Ground-state bootstrap of a chain of quartic oscillators

On the whole of ℝ⁴, with ħ = 1, H = ½(p_x² + p_y² + p_z² + p_w²) + V and
  V = 0.5(x⁴ + y⁴ + z⁴ + w⁴) + 0.25(xy + yz + zw).
Bound the ground energy E₀ on both sides.

Bounds, including derived ones, are rounded outwards (lower ones down, upper ones up). Widths and growth factors come from the printed numbers, and keep two significant digits.

Expanded, V = 0.5x⁴ + 0.5y⁴ + 0.5z⁴ + 0.5w⁴ + 0.25xy + 0.25yz + 0.25zw. The ground state is invariant under (x, y, z, w) → (−x, −y, −z, −w) and (x, y, z, w) → (w, z, y, x). The partial derivatives of V are
  V_x = 2x³ + 0.25y
  V_y = 2y³ + 0.25x + 0.25z
  V_z = 2z³ + 0.25y + 0.25w
  V_w = 2w³ + 0.25z
Stationarity, ⟨[H, O]⟩ = 0, gives
  O = xp_x: ⟨p_x²⟩ = 2⟨x⁴⟩ + 0.25⟨xy⟩
  O = yp_y: ⟨p_y²⟩ = 2⟨y⁴⟩ + 0.25⟨xy⟩ + 0.25⟨yz⟩
  O = xp_y − yp_x: −2⟨x³y⟩ + 2⟨xy³⟩ + 0.25⟨x²⟩ + 0.25⟨xz⟩ − 0.25⟨y²⟩ = 0
  O = xp_z − zp_x: −2⟨x³z⟩ + 2⟨xz³⟩ + 0.25⟨xy⟩ + 0.25⟨xw⟩ − 0.25⟨yz⟩ = 0
  O = yp_w − wp_y: −2⟨y³w⟩ + 2⟨yw³⟩ − 0.25⟨xw⟩ + 0.25⟨yz⟩ − 0.25⟨zw⟩ = 0
  O = zp_w − wp_z: −2⟨z³w⟩ + 2⟨zw³⟩ − 0.25⟨yw⟩ + 0.25⟨z²⟩ − 0.25⟨w²⟩ = 0
So E₀ = ⟨ε⟩, with ε = 1.5x⁴ + 1.5y⁴ + 1.5z⁴ + 1.5w⁴ + 0.5xy + 0.5yz + 0.5zw.

Every state has ⟨O†O⟩ ≥ 0, and the ground state also has ⟨O†[H, O]⟩ ≥ 0, as O cannot lower its energy. For O = ∂_x + W, with a polynomial W, these are ⟨P⟩ ≥ 0 and ⟨N⟩ ≥ 0, where
  P = xV_x + W² − W_x, N = ½V_xx − 2WV_x + 0.5|∇W|², and likewise in the other variables.

From below:
  O = ∂_x + x + 0.1y: P₁ = 2x⁴ + x² + 0.45xy + 0.01y² − 1
  O = ∂_y + 0.1x + y + 0.1z: P₂ = 2y⁴ + 0.01x² + 0.45xy + 0.02xz + y² + 0.45yz + 0.01z² − 1
  O = ∂_z + 0.1y + z + 0.1w: P₃ = 2z⁴ + 0.01y² + 0.45yz + 0.02yw + z² + 0.45zw + 0.01w² − 1
  O = ∂_w + 0.1z + w: P₄ = 2w⁴ + 0.01z² + 0.45zw + w² − 1
  ε − 0.5P₁ − 0.5P₂ − 0.5P₃ − 0.5P₄ = 0.5x⁴ + 0.5y⁴ + 0.5z⁴ + 0.5w⁴ − 0.505x² + 0.05xy − 0.01xz − 0.51y² + 0.05yz − 0.01yw − 0.51z² + 0.05zw − 0.505w² + 2
This is 1.37 plus a sum of squares, whose exact Gram matrix has size 10.
Hence E₀ ≥ 1.37.

From above:
  O = ∂_x + 2.1x: N₅ = −8.4x⁴ + 3x² − 1.05xy + 2.205
  O = ∂_y + 2.1y: N₆ = −8.4y⁴ − 1.05xy + 3y² − 1.05yz + 2.205
  O = ∂_z + 2.1z: N₇ = −8.4z⁴ − 1.05yz + 3z² − 1.05zw + 2.205
  O = ∂_w + 2.1w: N₈ = −8.4w⁴ − 1.05zw + 3w² + 2.205
  −ε − 0.24N₅ − 0.24N₆ − 0.24N₇ − 0.24N₈ = 0.516x⁴ + 0.516y⁴ + 0.516z⁴ + 0.516w⁴ − 0.72x² + 0.004xy − 0.72y² + 0.004yz − 0.72z² + 0.004zw − 0.72w² − 2.1168
This equals −3.17 + vᵀGv, where the positive pivots of G's Gaussian elimination show that it is a sum of squares:
  v = (w², zw, z², yz, y², xy, x², 1), G = [0.516, 0, −0.005, 0, 0, 0, 0, −0.36; 0, 0.01, 0, 0, 0, 0, 0, 0.002; −0.005, 0, 0.516, 0, −0.005, 0, 0, −0.36; 0, 0, 0, 0.01, 0, 0, 0, 0.002; 0, 0, −0.005, 0, 0.516, 0, −0.005, −0.36; 0, 0, 0, 0, 0, 0.01, 0, 0.002; 0, 0, 0, 0, −0.005, 0, 0.516, −0.36; −0.36, 0.002, −0.36, 0.002, −0.36, 0.002, −0.36, 1.0532], pivots ≈ 0.52, 0.010, 0.52, 0.010, 0.52, 0.010, 0.52, 0.033
Hence E₀ ≤ 3.17.

Give weight 1 to x, y, z and w and weight 2 to each momentum. Both conditions, for all O up to a total weight, and stationarity, for products of two such O, form a semidefinite program in the moments. Its least and greatest ⟨H⟩ bound E₀, and its duals are checked exactly. The width between the bounds is relative to the zero-point energy, E₀ − min V ≈ 2.19.

constraints | free moments | lower | upper | width | seconds
⟨V⟩ with position moments only | 25 | −0.0750 | none | — | 0.03
weight 2, without ⟨O†[H, O]⟩ ≥ 0 | 23 | 1.47 | none | — | 0.04
weight 2 (19 operators) | 23 | 1.47 | 3.12 | 0.75 | 0.06
weight 3 (55 operators) | 79 | 2.1051 | 2.188 | 0.038 | 0.5
weight 4 (140 operators) | 209 | 2.111676 | 2.1131 | 6.5×10⁻⁴ | 16

Trial states give E₀ ≤ 2.1208 (Hartree product) and E₀ ≤ 2.111708 (15 oscillator states a variable). The bootstrap's upper bound passes the first at weight 4.

With constraints left out at weight 3, each bound's distance from the opposite end of the best interval, [2.111676, 2.111708], grows by the factor in brackets:

restriction | lower | upper
momenta appear in no product | 2.096 (×2.4) | 3.08 (×13)
no O above weight 2 mixes variables | 2.1045 (×1.1) | 2.193 (×1.1)
no O above weight 2 mixes three variables | 2.1051 (×1.0) | 2.188 (×1.0)
⟨O†O⟩ only without momenta | 0.57 (×230) | 3.11 (×13)
⟨O†O⟩ only to weight 2 | 1.47 (×97) | 3.12 (×13)

The same constraints bound other means. The further columns are uncertified.

mean of | certified at weight 3 | a loose optimum at weight 2, without ⟨O†[H, O]⟩ ≥ 0 | Hartree product state
x² | [0.347, 0.370] | 0.51 | 0.36
y² | [0.349, 0.373] | 0.52 | 0.36
xy | [−0.036, −0.012] | −0.065 | 0 within 10⁻⁴
yw | [−0.010, 0.015] | 0.013 | 0 within 10⁻⁴
x⁴ | [0.355, 0.370] | 0.26 | 0.35
p_x² | [0.704, 0.733] | 0.50 | 0.71

The covariance of x and y is in [−0.036, −0.012], so they are anticorrelated. The variance of x is at least 0.347, so the dipole sum rule makes its polarizability at least 4 × 0.347² ≥ 0.481. The harmonic approximation min V + ½Σω, with min V ≈ −0.0750 and ω ≈ 0.864, 0.914, 1.133, 1.302, gives 2.0315, which is provably too low.